Bottom of the lowest band, from local energies, in a face-centred cubic lattice with space group Fm3̄m

A particle in the infinite continuum has H = −∇² + V, where

V = 10 C₁
C₁ = cos 3x cos 3y cos z + cyclic

Lengths are in units of a/2π and energies of (2πħ/a)²/2m, for a cube of side a. Reciprocal vectors G = (h, j, l) have integer entries that are all even or all odd, and |G|² = h² + j² + l². Bound the least energy E₀, which is measured from V's mean. “+ cyclic” adds the two images, under x → y → z → x, of all the terms before it in its sum.

Bounds are rounded outwards (lower ones down, upper ones up). Percentages come from the printed numbers.

Term by term, V ≥ v = −(10×3) = −30. To improve on E₀ ≥ −30, write H = (∇ + ∇S)†·(∇ + ∇S) + ε, with S real and periodic. Here ε = V + ∇²S − |∇S|² is the local energy of exp(−S). The first term is nonnegative and annihilates exp(−S), so min ε ≤ E₀ ≤ max ε (Barta).

Build S from C₁. Each symmetrized wave C below has −∇²C = tC, so its coefficient in ∇Cᵢ·∇Cⱼ is that in CᵢCⱼ times (tᵢ + tⱼ − t)/2.

wave | t | size at most
C₁ | 19 | 3
C₂ = cos 2x + cos 2y + cos 2z | 4 | 3
C₃ = cos(2x + 2y) + cos(2x − 2y) + cyclic | 8 | 6
C₄ = cos 4x cos 2y + cos 4x cos 2z + cyclic | 20 | 6
C₅ = cos(4x + 4y) + cos(4x − 4y) + cyclic | 32 | 6
C₆ = cos 6x + cos 6y + cos 6z | 36 | 3
C₇ = cos 6x cos 2y + cos 6x cos 2z + cyclic | 40 | 6
C₈ = cos 6x cos 2y cos 2z + cyclic | 44 | 3
C₉ = cos 6x cos 4y cos 2z + cos 6x cos 2y cos 4z + cyclic | 56 | 6
C₁₀ = cos 6x cos 4y cos 4z + cyclic | 68 | 3
C₁₁ = cos(6x + 6y) + cos(6x − 6y) + cyclic | 72 | 6
C₁₂ = cos 6x cos 6y cos 2z + cyclic | 76 | 3

C₁² = 3/8 + (1/8) C₂ + (1/8) C₃ + (1/4) C₄ + (1/8) C₅ + (1/4) C₆ + (1/8) C₇ + (1/4) C₈ + (1/4) C₉ + (1/4) C₁₀ + (1/16) C₁₁ + (1/8) C₁₂, so |∇C₁|² = 57/8 + (17/8) C₂ + (15/8) C₃ + (9/4) C₄ + (3/8) C₅ + (1/4) C₆ − (1/8) C₇ − (3/4) C₈ − (9/4) C₉ − (15/4) C₁₀ − (17/16) C₁₁ − (19/8) C₁₂

For S = s₁C₁, ε has mean −7.125 s₁², and its terms include C₁ times 10 − 19 s₁.

The coefficient 10/19 would make ∇²S cancel V. Tuned for a term-by-term estimate, S = 0.35 C₁ gives
ε = −0.8728125 + 3.35 C₁ − 0.2603125 C₂ − 0.2296875 C₃ − 0.275625 C₄ − 0.0459375 C₅ − 0.030625 C₆ + 0.0153125 C₇ + 0.091875 C₈ + 0.275625 C₉ + 0.459375 C₁₀ + 0.13015625 C₁₁ + 0.2909375 C₁₂.
The waves add up to at most 19.284 in size, so E₀ ≥ −20.16.

Tuned for the true minimum, S = 0.41 C₁ gives
ε = −1.1977125 + 2.21 C₁ − 0.3572125 C₂ − 0.3151875 C₃ − 0.378225 C₄ − 0.0630375 C₅ − 0.042025 C₆ + 0.0210125 C₇ + 0.126075 C₈ + 0.378225 C₉ + 0.630375 C₁₀ + 0.17860625 C₁₁ + 0.3992375 C₁₂.
Subdivision proves −9.67 ≤ ε ≤ 6.7 everywhere.

Since min ε is concave in S, it can be maximized numerically, and then proved by subdivision. The listed waves join S in order of their terms' sizes in the last ε above. The shortfall is measured from the upper end of −4.99 ≤ E₀ ≤ −4.98, which Ritz's method and a Schur complement give in 786 fully symmetric functions (the ground state is positive, so it has that symmetry).

waves in S | rounded coefficient of C₁ | E₀ ≥ | relative shortfall | time
C₁ | 0.41 | −9.67 | 94% | 0.2 s
+ C₄, C₉ | 0.48 | −7.61 | 53% | 0.8 s
+ C₃, C₁₀, C₁₂ | 0.40 | −6.52 | 31% | 0.8 s
+ C₂, C₅, C₆, C₇, C₈, C₁₁ | 0.39 | −6.18 | 24% | 1.2 s

The dual of the first row minimizes the energy over densities subject only to the uncertainty relation ⟨−∇²⟩ ≥ (361/4) ⟨C₁⟩²/⟨57/8 + (17/8) C₂ + (15/8) C₃ + (9/4) C₄ + (3/8) C₅ + (1/4) C₆ − (1/8) C₇ − (3/4) C₈ − (9/4) C₉ − (15/4) C₁₀ − (17/16) C₁₁ − (19/8) C₁₂⟩. These means are uncertified:

mean of | relaxed density | ground state
C₁ | −1.6 | −1.5
−∇² | 6.1 | 9.6

Second-order perturbation theory gives −10²×(3/8)/19 ≈ −1.974, which is provably too high, by about 60% of |E₀|.